Closed walks for free fermions on a graph of twelve sites and 16 bonds

Each site has one fermion mode, and the number of particles is free. Enclose the lowest eigenvalue E₀ of
  (a) H = (−c₁†c₂ − c₁†c₃ − c₂†c₄ − c₃†c₅ − c₃†c₆ − c₃†c₇ − c₄†c₈ − c₄†c₉ − c₄†c₁₀ − 2c₅†c₆ − c₆†c₁₀ − c₇†c₉ − c₇†c₁₀ − c₇†c₁₁ − 2c₈†c₉ − c₁₀†c₁₂ + h.c.)
  (b) H = (−c₁†c₂ + c₁†c₃ + c₂†c₄ + c₃†c₅ − c₃†c₆ − c₃†c₇ + c₄†c₈ − c₄†c₉ − c₄†c₁₀ − c₅†c₆ − c₆†c₁₀ − c₇†c₉ + c₇†c₁₀ − c₇†c₁₁ − c₈†c₉ − c₁₀†c₁₂ + h.c.)

Bounds, including intermediate ones, are rounded outwards (lower ones down, upper ones up). Percentages come from the rounded numbers as printed.

(a) Let T be the one-particle matrix. Filling its negative levels gives E₀ = (tr T − S)/2, with S = tr |T|. S is bounded through the traces of powers of T, which are sums over closed walks. Here tr T = 0. Applied to each site's unit vector, T, T² and T³ give
  site 1 (and 2, in another order): (0, −1, −1, 0, 0, 0, 0, 0, 0, 0, 0, 0), (2, 0, 0, 1, 1, 1, 1, 0, 0, 0, 0, 0), (0, −3, −5, 0, −2, −2, 0, −1, −2, −3, −1, 0)
  site 3 (and 4): (−1, 0, 0, 0, −1, −1, −1, 0, 0, 0, 0, 0), (0, 1, 4, 0, 2, 2, 0, 0, 1, 2, 1, 0), (−5, 0, −4, −4, −8, −10, −8, −2, 0, −2, 0, −2)
  site 5 (and 8): (0, 0, −1, 0, 0, −2, 0, 0, 0, 0, 0, 0), (1, 0, 2, 0, 5, 1, 1, 0, 0, 2, 0, 0), (−2, −1, −8, −2, −4, −14, −4, 0, −1, −2, −1, −2)
  site 6 (and 9): (0, 0, −1, 0, −2, 0, 0, 0, 0, −1, 0, 0), (1, 0, 2, 1, 1, 6, 2, 0, 0, 0, 0, 1), (−2, −2, −10, 0, −14, −4, −2, −1, −3, −10, −2, 0)
  site 7 (and 10): (0, 0, −1, 0, 0, 0, 0, 0, −1, −1, −1, 0), (1, 0, 0, 2, 1, 2, 4, 2, 0, 0, 0, 1), (0, −3, −8, −2, −4, −2, 0, −2, −10, −9, −4, 0)
  site 11 (and 12): (0, 0, 0, 0, 0, 0, −1, 0, 0, 0, 0, 0), (0, 0, 1, 0, 0, 0, 0, 0, 1, 1, 1, 0), (−1, 0, 0, −2, −1, −2, −4, −2, 0, 0, 0, −1)
Their squared norms add up to tr T² = 2·2 + 2·4 + 2·5 + 2·6 + 2·4 + 2 = 44, tr T⁴ = 2·8 + 2·31 + 2·36 + 2·48 + 2·31 + 2·4 = 316 and tr T⁶ = 2·57 + 2·297 + 2·311 + 2·438 + 2·298 + 2·31 = 2864. By Hölder's inequality, √((tr T²)³/tr T⁴) ≤ S ≤ √(n tr T²) for n sites. That is √(44³/316) ≤ S ≤ √(12·44), or 16.4185 ≤ S ≤ 22.9783.

By the rows' sums of absolute values, every level has a size x between 0 and 4. Sum over the levels a polynomial that is nonnegative there, and whose only odd power is x:
  (2x − 3)²(4 − x)(x + 7) = −4x⁴ + 139x² − 363x + 252, so S ≤ (−4·316 + 139·44 + 252·12)/363 = 716/33 ≤ 21.6970
  (2x² − 9x + 8)²(4x² + 36x + 97) = 16x⁶ − 456x⁴ + 6033x² − 11664x + 6208, so S ≤ (16·2864 − 456·316 + 6033·44 + 6208·12)/11664 ≤ 20.7199
  x(2x − 5)²(4 − x)(36x² + 324x + 845) = −144x⁶ + 4504x⁴ − 56325x² + 84500x, so S ≥ (144·2864 − 4504·316 + 56325·44)/84500 ≥ 17.3662
Finally, E₀ = −S/2.

Hence −10.3600 ≤ E₀ ≤ −8.6831, a gap of 19% of the upper bound's depth below the spectrum's mean (at 0). Numerically (uncertified) E₀ ≈ −9.8944, so the upper bound has 72% of the slack.

(b) Here tr T = 0. Applied to each site's unit vector, T, T² and T³ give
  site 1 (and 2): (0, −1, 1, 0, 0, 0, 0, 0, 0, 0, 0, 0), (2, 0, 0, −1, 1, −1, −1, 0, 0, 0, 0, 0), (0, −3, 5, 0, 1, −1, 0, −1, 2, 1, 1, 0)
  site 3 (and 4): (1, 0, 0, 0, 1, −1, −1, 0, 0, 0, 0, 0), (0, −1, 4, 0, 1, −1, 0, 0, 1, 0, 1, 0), (5, 0, 2, −2, 5, −5, −6, −1, 0, 1, 0, 0)
  site 5 (and 8): (0, 0, 1, 0, 0, −1, 0, 0, 0, 0, 0, 0), (1, 0, 1, 0, 2, −1, −1, 0, 0, 1, 0, 0), (1, −1, 5, −1, 2, −4, 0, 0, 1, 0, 1, −1)
  site 6 (and 9): (0, 0, −1, 0, −1, 0, 0, 0, 0, −1, 0, 0), (−1, 0, −1, 1, −1, 3, 0, 0, 0, 0, 0, 1), (−1, 2, −5, 0, −4, 2, 1, 1, −1, −5, 0, 0)
  site 7 (and 10): (0, 0, −1, 0, 0, 0, 0, 0, −1, 1, −1, 0), (−1, 0, 0, 0, −1, 0, 4, 1, 0, 0, 0, −1), (0, 1, −6, 1, 0, 1, 0, 0, −5, 5, −4, 0)
  site 11 (and 12): (0, 0, 0, 0, 0, 0, −1, 0, 0, 0, 0, 0), (0, 0, 1, 0, 0, 0, 0, 0, 1, −1, 1, 0), (1, 0, 0, 0, 1, 0, −4, −1, 0, 0, 0, 1)
So tr T² = 2·2 + 2·4 + 2·2 + 2·3 + 2·4 + 2 = 32, tr T⁴ = 2·8 + 2·21 + 2·9 + 2·14 + 2·20 + 2·4 = 152 and tr T⁶ = 2·43 + 2·121 + 2·51 + 2·78 + 2·105 + 2·20 = 836. By Hölder's inequality, √(32³/152) ≤ S ≤ √(12·32), or 14.6826 ≤ S ≤ 19.5960.

Now x ≤ 4:
  (2x − 3)²(4 − x)(x + 7) = −4x⁴ + 139x² − 363x + 252, so S ≤ (−4·152 + 139·32 + 252·12)/363 = 208/11 ≤ 18.9091
  (2x² − 7x + 5)²(4x² + 28x + 59) = 16x⁶ − 272x⁴ + 2211x² − 3430x + 1475, so S ≤ (16·836 − 272·152 + 2211·32 + 1475·12)/3430 ≤ 17.6339
  x(x − 2)²(4 − x)(x² + 8x + 18) = −x⁶ + 26x⁴ − 232x² + 288x, so S ≥ (836 − 26·152 + 232·32)/288 = 359/24 ≥ 14.9583
Finally, E₀ = −S/2.

Hence −8.8170 ≤ E₀ ≤ −7.4791, a gap of 18% of the upper bound's depth below the spectrum's mean (at 0). Numerically E₀ ≈ −8.5191, so the upper bound has 78% of the slack.